Temple's bound for H₇⁶⁺ as a piece of the face-centred cubic lattice

Nuclei 1–7, each of charge 1, are fixed at (0,0,0), (0,0,2), (0,1,1), (1,0,1), (1,1,2), (2,1,1) and (2,2,2), in units of 2/√2. An electron in ℝ³, at distances r₁, …, r₇ from them, has H = −½Δ − 1/r₁ − … − 1/r₇ in atomic units. We enclose its ground energy E from a trial function's mean ⟨H⟩ and variance σ².

Bounds are rounded outwards (lower ones down, upper ones up), and gaps come from the printed numbers. Each basis's ⟨H⟩ and Eckart's numerator are rounded up, and ρ and Eckart's denominator down.

The point group is C₁, and no two sites are equivalent. The distances, which the sums use unrounded, are
site | to 1 | to 2 | to 3 | to 4 | to 5 | to 6 | to 7 | others' charge/distance, summed | ⟨H⟩ in its 1s orbital
1 | 0 | 2.83 | 2 | 2 | 3.46 | 3.46 | 4.90 | 2.14 | −2.57
2 | 2.83 | 0 | 2 | 2 | 2 | 3.46 | 4 | 2.39 | −2.80
3 | 2 | 2 | 0 | 2 | 2 | 2.83 | 3.46 | 2.64 | −3.03
4 | 2 | 2 | 2 | 0 | 2 | 2 | 3.46 | 2.79 | −3.15
5 | 3.46 | 2 | 2 | 2 | 0 | 2 | 2 | 2.79 | −3.15
6 | 3.46 | 3.46 | 2.83 | 2 | 2 | 0 | 2 | 2.43 | −2.84
7 | 4.90 | 4 | 3.46 | 3.46 | 2 | 2 | 0 | 2.03 | −2.47

If ρ is at most the next level, then ⟨(H−E)(H−ρ)⟩ ≥ 0, so E ≥ ⟨H⟩ − σ²/(ρ − ⟨H⟩) once ⟨H⟩ < ρ. Birman–Schwinger with N Sturmian shells on each of the 7 sites and a bounded tail certifies these floors under the first three levels:
N | lowest | second | third | time
2 | −4.68 | −4.57 | −4.52 | 80 ms
4 | −3.66 | −3.15 | −2.97 | 0.1 s
6 | −3.60 | −3.02 | −2.85 | 0.5 s
8 | −3.590 | −2.998 | −2.825 | 3.3 s
So take ρ = −3.

As a first trial function u, add up
−e^(−0.15r₁²) + 2e^(−1.2r₁²);
−e^(−0.15r₂²) + 5e^(−1.2r₂²);
e^(−0.15r₃²) + 7e^(−1.2r₃²);
2e^(−0.15r₄²) + 10e^(−1.2r₄²);
e^(−0.15r₅²) + 10e^(−1.2r₅²);
4e^(−1.2r₆²);
2e^(−1.2r₇²).
With T = −½Δ and V = T − H, normalized u has ⟨T⟩ = 0.687, ⟨V⟩ = 4.094, ‖Tu‖² = 1.634, 2⟨Tu,Vu⟩ = 7.291 and ⟨V²⟩ = 18.258. So ⟨H⟩ is in [−3.408, −3.407] and σ² = ‖Hu‖² − ⟨H⟩² ≈ 1.634 − 7.291 + 18.258 − 11.610, from unrounded integrals, is at most 0.991, which gives E ≥ −3.408 − 0.991/0.407 ≥ −5.85.

Now give each site Gaussians with exponents 0.03×2.5ʲ, j = 0–31 for s, 1–10 for p, 1–6 for d and 2–4 for f; the interval integrals take 66 s. Temple uses the Ritz vector, and Lehmann's bound is Temple's maximized over the basis, which grows in j or in angular momentum, whichever gives the smaller σ². The split is the percentage of σ² within 0.1 of a site, from 0.1 to 1, and beyond 1 (uncertified).
basis | size | ⟨H⟩ | σ² ≤ | split | Temple | Lehmann | its gap/(−E)
s, j≤3 | 28 | −3.478 | 0.651 | 30/51/19 | −4.84 | −4.78 | 36%
s, j≤6 | 49 | −3.525 | 0.420 | 58/23/19 | −4.33 | −4.25 | 20%
s, j≤10 | 77 | −3.527 | 0.195 | 28/31/41 | −3.90 | −3.86 | 9.3%
sp, j≤10 | 287 | −3.5816 | 0.0592 | 84/10/6 | −3.684 | −3.678 | 2.7%
sp, j≤15 | 322 | −3.5816 | 0.0150 | 40/36/24 | −3.608 | −3.603 | 0.60%
spd, j≤15 | 532 | −3.58296 | 0.00582 | 93/4/3 | −3.5930 | −3.5925 | 0.27%
spd, j≤20 | 567 | −3.58296 | 0.000997 | 58/24/18 | −3.5847 | −3.5845 | 0.043%
spd, j≤25 | 602 | −3.582963 | 0.000537 | 22/45/33 | −3.58389 | −3.58360 | 0.018%
spdf, j≤25 | 749 | −3.582995 | 9.06×10⁻⁵ | 68/19/13 | −3.58316 | −3.58313 | 0.0038%
spdf, j≤31 | 791 | −3.5829951 | 3.92×10⁻⁵ | 26/45/29 | −3.583063 | −3.583044 | 0.0014%
In the last row Temple's bound is 3.92×10⁻⁵/0.583 ≈ 6.7×10⁻⁵ under ⟨H⟩, and beats the Sturmian floor −3.590.

Raising the top exponent from 27940 to 2.7×10⁶ divides σ² by 5.8 and lifts Temple's bound by 0.0083, while the unrounded ⟨H⟩ moves by 8×10⁻⁹. A missing cusp costs variance in proportion to (charge × ψ)² at the site. The best ψ has |ψ| = 0.10 at {1}, |ψ| = 0.21 at {2}, |ψ| = 0.31 at {3}, |ψ| = 0.40 at {4}, |ψ| = 0.38 at {5}, |ψ| = 0.18 at {6} and |ψ| = 0.063 at {7}, which, counting every site, predicts shares of 2%, 9%, 19%, 33%, 29%, 7% and 1% (rounded to total 100%); within 0.1 of the sites, the row spd, j≤15 has 2%, 9%, 19%, 32%, 30%, 7% and 1% (rounded to total 100%).

Leaving out some of the 791 functions moves the two unrounded bounds as follows:
left out | ⟨H⟩ rises by | Lehmann falls by
j>10 | 6.6×10⁻⁶ | 0.084
exponents up to 0.075 | 5.4×10⁻⁸ | 8.5×10⁻⁷
p | 0.00093 | 0.017
d | 0.00065 | 0.0057
f | 3.2×10⁻⁵ | 0.00047
those on {1} | 0.00081 | 0.0022
those on {2} | 0.0028 | 0.012
those on {3} | 0.0056 | 0.015
those on {4} | 0.0097 | 0.046
those on {5} | 0.0091 | 0.018
those on {6} | 0.0026 | 0.0040
those on {7} | 0.00034 | 0.00085

The second level's floor from N = 2, −4.57, is under E itself and can't serve as ρ. With ρ = −3.15 from N = 4, Temple's last gap would be 9.1×10⁻⁵ in place of 6.7×10⁻⁵. Lehmann's method with two levels under ρ = −2.83 gives E ≥ −3.583033. Its floor for the second level, with the second Ritz value, puts that level in [−2.98692, −2.98669], which is [0.59607, 0.59635] above E. By Eckart's inequality, at most (⟨H⟩ − E)/(ρ − E) ≤ 3.8×10⁻⁵/0.583 ≤ 6.6×10⁻⁵ of the last Ritz vector's squared norm lies outside the true state. Altogether −3.583033 ≤ E ≤ −3.5829951.